Charge transfer with six strictly correlated electrons on 6 sites of a square lattice

A finite lattice model has six electrons, at most two per site. The sites are A (1,0), B (0,1), C (1,1), D (2,1), E (1,2), F (2,2):

    A
  B C D
    E F

The softened Coulomb pair energy 500/√(r² + 9) is rounded to w = 158, 151, 139, 134 at squared distances r² = 1, 2, 4, 5. A pair on one site has w = 167. For 0 ≤ x ≤ 1 the mean occupations are ρ = A 0.6, B 1.2, C 1, D 0.9, E 0.3 + x, F 2 − x. A plan is a mixture of configurations (lists of occupied sites) with these means, and V(x) is the least mean repulsion of any plan.

The pair energies are
    A   B   C   D   E   F
A 167 151 158 151 139 134
B     167 158 139 151 134
C         167 158 158 151
D             167 151 158
E                 167 158
F                     167

Lower bounds. For a potential u on the sites, let c be the least of repulsion minus summed u over the 141 configurations. Averaging over a plan gives V(x) ≥ c + Σ u_i ρ_i(x), a line of slope u_E − u_F. Each u below is optimal at the stated x, and a configuration that attains c is in brackets.
1. At x = 0, u = (0, 4, 57, 38, 38, 25) has c = 2249 − 162 = 2087 (ABCDEF) and Σuρ = 157.4 + 13x, so V ≥ 2244.4 + 13x.
2. At x = 1, u = (0, 16, 59, 26, 42, 13) has c = 2249 − 156 = 2093 (ABCDEF) and Σuρ = 140.2 + 29x, so V ≥ 2233.2 + 29x.
3. Lines 1 and 2 cross at x = 0.7, where u = (0, 16, 59, 30, 42, 17) has c = 2249 − 164 = 2085 (ABCDEF) and Σuρ = 151.8 + 25x, so V ≥ 2236.8 + 25x.
4. Lines 1 and 3 cross at x ≈ 0.63, where u = (0, 6, 59, 40, 42, 27) has c = 2249 − 174 = 2075 (ABCDEF) and Σuρ = 168.8 + 15x, so V ≥ 2243.8 + 15x.

Upper bounds. At both ends, and wherever the highest line changes, a plan attains it:
x = 0: 0.3 ABCDFF + 0.2 ABDEFF + 0.2 BBCDFF + 0.2 BCCDFF + 0.1 ABCEFF costs 0.3·2236 + 0.2·2217 + 0.2·2240 + 0.2·2293 + 0.1·2236 = 2244.4.
Lines 1 and 4, x = 0.6/2 = 0.3: 0.3 ABCDEF + 0.2 ABDEFF + 0.2 BBCDFF + 0.2 BCCDFF + 0.1 ABCEFF costs 0.3·2249 + 0.2·2217 + 0.2·2240 + 0.2·2293 + 0.1·2236 = 2248.3.
Lines 4 and 3, x = 7/10 = 0.7: 0.3 ABCDEF + 0.2 ABDEEF + 0.2 BBCDFF + 0.2 BCCDEF + 0.1 ABCEFF costs 0.3·2249 + 0.2·2232 + 0.2·2240 + 0.2·2308 + 0.1·2236 = 2254.3.
Lines 3 and 2, x = 3.6/4 = 0.9: 0.3 ABCDEF + 0.2 ABDEEF + 0.2 BBCDEF + 0.2 BCCDEF + 0.1 ABCEFF costs 0.3·2249 + 0.2·2232 + 0.2·2265 + 0.2·2308 + 0.1·2236 = 2259.3.
x = 1: 0.3 ABCDEF + 0.2 ABDEEF + 0.2 BBCDEF + 0.2 BCCDEF + 0.1 ABCEEF costs 0.3·2249 + 0.2·2232 + 0.2·2265 + 0.2·2308 + 0.1·2265 = 2262.2.
Mixing neighbouring plans attains it in between, so V is exact throughout. Its greatest sag below its end-to-end chord is 2.56, and relative to that the largest gap was 31% with 2 lines and 26% with 3.

At a kink two potentials are optimal, so their difference stops a combination of counts n from fluctuating:
x | slope | in every optimal plan
0.3 | 13 → 15 | n(E) − n(A) = 0
0.7 | 15 → 25 | n(B) − n(DF) = −1
0.9 | 25 → 29 | n(DF) = 2
For any bias b between 15 and 25, V(x) − bx is least at x = 0.7.